Which solvable potential comes closest to an ion with a frozen exponential core?

In the continuum in three dimensions, H = −½∇² + V(r) in atomic units, with V(r) = −3/r − 2(1/r + 1)e^(−2r). With n radial nodes, bound the levels (n = 0, ℓ = 0), (n = 0, ℓ = 1), (n = 1, ℓ = 0) and (n = 1, ℓ = 1) by pointwise comparison with solvable potentials. Errors, in brackets, are relative to the binding energy.

Bounds are rounded outwards (lower ones down, upper ones up). Errors and the gap come from the printed numbers.

Let U be V plus the centrifugal term. If U − W ≥ c everywhere, min–max puts each level above c plus W's level, and U − W ≤ c puts it below. Each c is proved in interval arithmetic, for rounded parameters. Only some of the forms tried are listed. On each side the last is the best, leaving aside any that barely improves on a simpler one. Errors are measured from the middle of the node count's interval.

For n = 0, ℓ = 0, U = −3/r − 2(1/r + 1)e^(−2r), and a validated node count gives −10.6027 < E < −10.6026.
- The Coulomb form, W = ½[s(s − 1)/r² − b/r], has the level ½[−b²/(2n + 2s)²]. With s = 1 and b = 10: W = −5/r and U − W ≥ 0, tightest at r = ∞. Adding ½[−(10/2)²] ≈ −12.50 gives E ≥ −12.5 (18%).
- Kratzer, with s = 0.96 and b = 9.22: W = −0.0192/r² − 4.61/r and U − W ≥ 0, tightest at r ≈ 0.099 and ∞. Adding ½[−(9.22/1.92)²] ≈ −11.530002 gives E ≥ −11.54 (8.8%).
- The Eckart form, W = ½[s(s − 1)α²/sinh²(αr) − bα coth(αr)], has the level ½[−b²/(2n + 2s)² − α²(n + s)²] if b > 2α(n + s)². With α = 0.64, s = 1 and b = 10: W = −3.2 coth(0.64r) and U − W ≥ 2, tightest at r = 0. Adding ½[−(10/2)² − 0.64²] ≈ −12.705 gives E ≥ −10.71 (1.0%).
- Coulomb, with s = 1 and b = 9.97: W = −4.985/r and U − W ≤ 1.8813, tightest at r ≈ 0.20. Adding ½[−(9.97/2)²] ≈ −12.4251 gives E ≤ −10.543 (0.56%).
- Eckart, with α = 0.39, s = 1 and b = 9.99: W = −1.94805 coth(0.39r) and U − W ≤ 1.9819, tightest at r ≈ 0.19. Adding ½[−(9.99/2)² − 0.39²] ≈ −12.5511 gives E ≤ −10.569 (0.32%).
- From above, the search found no gain from moving s away from 1 in the Coulomb form.
The gap is 1.3%. This is how far the two best curves lie from U:
r | 0.057 | 0.13 | 0.27 | 0.48 | 0.76
probability inside r | 2% | 14% | 50% | 85% | 98%
Eckart, below | 0.035 | 0.069 | 0.109 | 0.131 | 0.129
Eckart, above | 0.059 | 0.007 | 0.007 | 0.066 | 0.179

For n = 0, ℓ = 1, U = −3/r − 2(1/r + 1)e^(−2r) + 1/r², and a validated node count gives −1.6837 < E < −1.6836.
- Kratzer, with s = 1.65 and b = 6.38: W = 0.53625/r² − 3.19/r and U − W ≥ −0.002, tightest at r ≈ 0.59 and ∞. Adding ½[−(6.38/3.3)²] ≈ −1.869 gives E ≥ −1.88 (12%).
- Eckart, with α = 0.61, s = 1.98 and b = 9.72: W = 0.36101142/sinh²(0.61r) − 2.9646 coth(0.61r) and U − W ≥ 2.0448, tightest at r ≈ 1.3. Adding ½[−(9.72/3.96)² − 1.2078²] ≈ −3.7418 gives E ≥ −1.697 (0.79%).
- Coulomb, with s = 2 and b = 8.94: W = 1/r² − 4.47/r and U − W ≤ 0.936, tightest at r ≈ 0.89. Adding ½[−(8.94/4)²] ≈ −2.498 gives E ≤ −1.56 (7.3%).
- Eckart, with α = 0.26, s = 2 and b = 9.2: W = 0.0676/sinh²(0.26r) − 1.196 coth(0.26r) and U − W ≤ 1.198, tightest at r ≈ 0.84 and ∞. Adding ½[−(9.2/4)² − 0.52²] ≈ −2.780 gives E ≤ −1.58 (6.2%).

For n = 1, ℓ = 0, U = −3/r − 2(1/r + 1)e^(−2r), and a validated node count gives −1.7994 < E < −1.7993.
- Kratzer, with s = 0.88 and b = 8.71: W = −0.0528/r² − 4.355/r and U − W ≥ −0.001, tightest at r ≈ 0.17 and ∞. Adding ½[−(8.71/3.76)²] ≈ −2.683 gives E ≥ −2.69 (49%).
- Eckart, with α = 0.61, s = 0.99 and b = 9.93: W = −0.001841895/sinh²(0.61r) − 3.02865 coth(0.61r) and U − W ≥ 2.0198, tightest at r ≈ 1.4. Adding ½[−(9.93/3.98)² − 1.2139²] ≈ −3.8492 gives E ≥ −1.830 (1.7%).
- Coulomb, with s = 1 and b = 8.92: W = −4.46/r and U − W ≤ 0.925, tightest at r ≈ 0.90. Adding ½[−(8.92/4)²] ≈ −2.486 gives E ≤ −1.56 (13%).
- Eckart, with α = 0.26, s = 1 and b = 9.25: W = −1.2025 coth(0.26r) and U − W ≤ 1.206, tightest at r ≈ 0.81 and ∞. Adding ½[−(9.25/4)² − 0.52²] ≈ −2.809 gives E ≤ −1.60 (11%).

For n = 1, ℓ = 1, U = −3/r − 2(1/r + 1)e^(−2r) + 1/r², and a validated node count gives −0.6114 < E < −0.6113.
- Kratzer, with s = 1.48 and b = 5.84: W = 0.3552/r² − 2.92/r and U − W ≥ −0.0025, tightest at r ≈ 0.77 and 16. Adding ½[−(5.84/4.96)²] ≈ −0.6932 gives E ≥ −0.696 (14%).
- Eckart, with α = 0.27, s = 1.83 and b = 7.78: W = 0.055363905/sinh²(0.27r) − 1.0503 coth(0.27r) and U − W ≥ 0.5998, tightest at r ≈ 0.49 and 3.5. Adding ½[−(7.78/5.66)² − 0.7641²] ≈ −1.2366 gives E ≥ −0.637 (4.2%).
- The oscillator form, W = ½[s(s − 1)/r² + b²r²], has the level ½[b(4n + 2s + 1)]. With s = 2 and b = 0.0962: W = 1/r² + 0.00462722r² and U − W ≤ −0.655, tightest at r ≈ 6.9. Adding ½[0.0962·9] ≈ 0.4329 gives E ≤ −0.222 (64%).
- Coulomb, with s = 2 and b = 6.3: W = 1/r² − 3.15/r and U − W ≤ 0.0436, tightest at r ≈ 2.9. Adding ½[−(6.3/6)²] ≈ −0.5513 gives E ≤ −0.507 (17%).

By these comparisons, the step from (n = 1, ℓ = 0) up to (n = 0, ℓ = 1) is between −0.10 and 0.25, which leaves their order open.